The first heavy-hole miniband of a Ge/SiGe superlattice with four layers in 8.5 nm

At zero in-plane momentum, a heavy hole's envelope u(z) has H = −(d/dz) p (d/dz) + V, with p = (38.1/m) meV nm² for a relative mass m. These model layers repeat without end:

layer | material | d (nm) | V (meV) | m
1 | Si0.3Ge0.7 | 2 | 210 | 0.22
2 | Ge | 3 | 0 | 0.2
3 | Si0.3Ge0.7 | 0.5 | 210 | 0.22
4 | Ge | 3 | 0 | 0.2

Enclose miniband 1 for all Bloch vectors, in meV.

All bounds are rounded outwards (lower ones down, upper ones up). Widths, gaps and percentages come from the printed bounds.

A free (Neumann) cut lets u jump, so it can only lower the levels. A hard (Dirichlet) one forces u = 0, and can only raise them. Neither leaves any dependence on the Bloch vector. Cutting all four interfaces leaves boxes with levels V + p(jπ/d)², from j = 0 if free and j = 1 if hard. Here p ≈ 173.18, 191, 173.18, 191 and pπ²/d² ≈ 427, 209, 6837, 209. Rounded outwards, the free levels start 0, 0 and the hard ones 209, 209.

Cutting through the middles of layers 1 and 3 leaves two wells.

between layers | lowest free levels ≥ | lowest hard levels ≤
1 and 3 | 41.5, 209.4 | 113.2, 446.2
3 and 1 | 41.5, 209.4 | 113.2, 446.2

Sorted, these put miniband 1 in [41.5, 113.2] and miniband 2 above 41.5, which doesn't separate them.

Each level is certified by a count. A layer's solution with end values u and w gives ⟨H − E⟩ = a(u² + w²) − 2buw, where q = √(|E − V|/p), a = pq cot qd and b = pq/sin qd (hyperbolic if E < V). Adding these forms gives an exact Schur complement, a cyclic matrix in which neighbouring interfaces couple by −b (the last by +b if u is antiperiodic). So the levels below E number Σ ⌊qd/π⌋, over layers with E > V, plus that matrix's negative pivots (Wittrick–Williams).

By Floquet theory the bottom of miniband 1 is the first periodic level. At E = 41.5, with p and q unrounded in the later columns:

layer | E − V | q | qd | a | b
1 | −168.5 | 0.9864 | 1.973 | 177.563 | 48.450
2 | 41.5 | 0.4667 | 1.400 | 15.315 | 90.224
3 | −168.5 | 0.9864 | 0.493 | 374.002 | 332.710
4 | 41.5 | 0.4667 | 1.400 | 15.315 | 90.224

From the interface before layer 1, the diagonal is 192.878, 192.878, 389.317, 389.317 and the corner entry −90.224. These rounded entries have pivots 193, 181, 344, 0.49, of the same signs as the exact ones, so the count is 0 + 0 = 0 and the bottom is above 41.5.

The top of miniband 1 is the first antiperiodic level. At E = 50.2:

layer | E − V | q | qd | a | b
1 | −159.8 | 0.9606 | 1.921 | 173.65 | 49.79
2 | 50.2 | 0.5133 | 1.540 | 3.01 | 97.84
3 | −159.8 | 0.9606 | 0.480 | 372.60 | 333.40
4 | 50.2 | 0.5133 | 1.540 | 3.01 | 97.84

From the interface before layer 1, the diagonal is 176.66, 176.66, 375.61, 375.61 and the corner entry 97.84. These rounded entries have pivots 177, 163, 317, −0.13, of the same signs as the exact ones, so the count is 0 + 1 = 1 and the top is below 50.2.

Bisecting on the same count gives the levels for each choice of cut:

cut at | bottom ≥ | top ≤ | excess over the last row's width | time
every interface | 0 | 209 | 2327% | –
every barrier | 41.5 | 113.2 | 733% | 0.1 s
middle of layer 1 only | 41.57 | 50.18 | none to these digits | 59 ms on average
middle of layer 2 only | 36.5 | 67.3 | 258% | –
middle of layer 3 only | 41.5 | 88.3 | 444% | –
middle of layer 4 only | 36.5 | 67.3 | 258% | –
no cut | 41.57 | 50.18 | – | 43 ms

With no cut, the bottom is also at most 41.58 and the top at least 50.17, so the width lies in [8.59, 8.61]. Miniband 2 starts in [88.29, 88.30], so the gap above lies in [38.11, 38.13].